Quantum Max Cut on a graph with 9 vertices and 15 edges

On 9 qubits, hᵢⱼ = (1 − SWAPᵢⱼ)/2 projects on a singlet. Bound the top eigenvalue λ of Σ hᵢⱼ over the 15 edges 1–2, 1–4, 1–6, 2–3, 2–7, 3–4, 3–6, 4–5, 5–6, 5–8, 5–9, 6–7, 7–8, 7–9, 8–9.

Bounds are rounded outwards (lower ones down, upper ones up). Percentages come from the printed bounds, and the share of λ that the cut achieves is rounded down.

Any state's score bounds λ from below. A maximum cut, {1,3,5,7} | {2,4,6,8,9}, misses 8–9, and scores 14/2 as a product state. Singlets on the matching 1–6, 2–3, 5–9, 7–8 leave 1/4 on the other edges, and score 4 + 11/4 = 6.75.

From above, a star of d edges has Σh ≤ (d+1)/2, so the positive parts of 2⟨h⟩ − 1 form a fractional matching. Its dual, yᵢ + yⱼ ≥ 1 with y = 1/2 on every vertex, gives λ ≤ (15 + 4.5)/2 = 9.75.

Squares of Hermitian operators are nonnegative, and expand by h² = h and {hᵢⱼ, hᵢₖ} = (hᵢⱼ + hᵢₖ − hⱼₖ)/2. Images are under the 8 symmetries generated by (1 3), (8 9) and (2 4)(5 7).
  (2 − (h₁₂ + h₁₄ + h₁₆))² = 4 − 2(h₁₂ + h₁₄ + h₁₆) − 0.5(h₂₄ + h₂₆ + h₄₆), weight 25, 2 images
  (2 − (h₁₂ + h₂₃ + h₂₇))² = 4 − 2(h₁₂ + h₂₃ + h₂₇) − 0.5(h₁₃ + h₁₇ + h₃₇), weight 15, 2 images
  (5 − 2(h₁₆ + h₃₆ + h₅₆ + h₆₇))² = 25 − 10(h₁₆ + h₃₆ + h₅₆ + h₆₇) − 2(h₁₃ + h₁₅ + h₁₇ + h₃₅ + h₃₇ + h₅₇), weight 3
  (5 − 2(h₂₇ + h₆₇ + h₇₈ + h₇₉))² = 25 − 10(h₂₇ + h₆₇ + h₇₈ + h₇₉) − 2(h₂₆ + h₂₈ + h₂₉ + h₆₈ + h₆₉ + h₈₉), weight 5, 2 images
  (3 − 2(h₅₈ + h₅₉ + h₈₉))² = 9 − 6(h₅₈ + h₅₉ + h₈₉), weight 5, 2 images
The weighted sum is ≥ 0, with constant 2×25×4 + 2×15×4 + 3×25 + 2×5×25 + 2×5×9 = 735. Dropping non-edges, each coefficient of −h should reach 80:
  1–2, 1–4, 2–3, 3–4: 25×2 + 15×2 = 80
  1–6, 3–6: 25×2 + 3×10 = 80
  2–7, 4–5: 15×2 + 5×10 = 80
  5–6, 6–7: 3×10 + 5×10 = 80
  5–8, 5–9, 7–8, 7–9: 5×10 + 5×6 = 80
  8–9: 2×5×2 + 2×5×6 = 80
So λ ≤ 735/80 = 9.1875.

Diagonalization certifies 8.78250 ≤ λ ≤ 8.78251. Measured from the lower end, the stars are 11% off and these squares 4.6%. At level k of a hierarchy, a semidefinite program finds the best sum of squares of degree-k polynomials in Paulis or swaps:
  Pauli level 1 (15 moments): λ ≤ 13.5001, 54% off
  swap level 1 (110 moments): λ ≤ 8.8918, 1.2% off
  Pauli level 2 (110 moments): λ ≤ 8.8155, 0.38% off
  swap level 1 plus products of two edges (279 moments, 0.3 s): λ ≤ 8.78251, <0.001% off

Uncertified ⟨h⟩ at swap level 1 (in brackets, the top eigenstate), for one edge of each symmetry class: 0.67 (0.67) on 1–2, 0.64 (0.62) on 1–6, 0.60 (0.57) on 2–7, 0.58 (0.58) on 5–6, 0.60 (0.65) on 5–8, 0.19 (0.00) on 8–9. The relaxation puts 12.112 on the 36 pairs within {1…9}, where a total spin ≥ 1/2 allows (9 − 1)(9 + 3)/8 = 12. That constraint alone gives 8.8447, closing 43% of the gap.

Total spin 9/2 scores 0. For each lower total spin S, the top eigenvalue, and its bound from swap level 1 with ⟨hS²⟩ = S(S+1)⟨h⟩ imposed:
  S = 7/2, irrep [8,1], dimension 9 − 1 = 8: x/2 ≈ 3.356, where x⁴ − 16x³ + 88x² − 191x + 126 = 0; bound 3.357
  S = 5/2, irrep [7,2], dimension 36 − 9 = 27: 5.948; bound 6.035
  S = 3/2, irrep [6,3], dimension 84 − 36 = 48: 7.756; bound 7.856
  S = 1/2, irrep [5,4], dimension 126 − 84 = 42: 8.783; bound 8.841
Only S = 1/2 has a bound reaching λ.

By the printed squares alone, the cut achieves 7/9.1875 ≥ 76.1% of λ.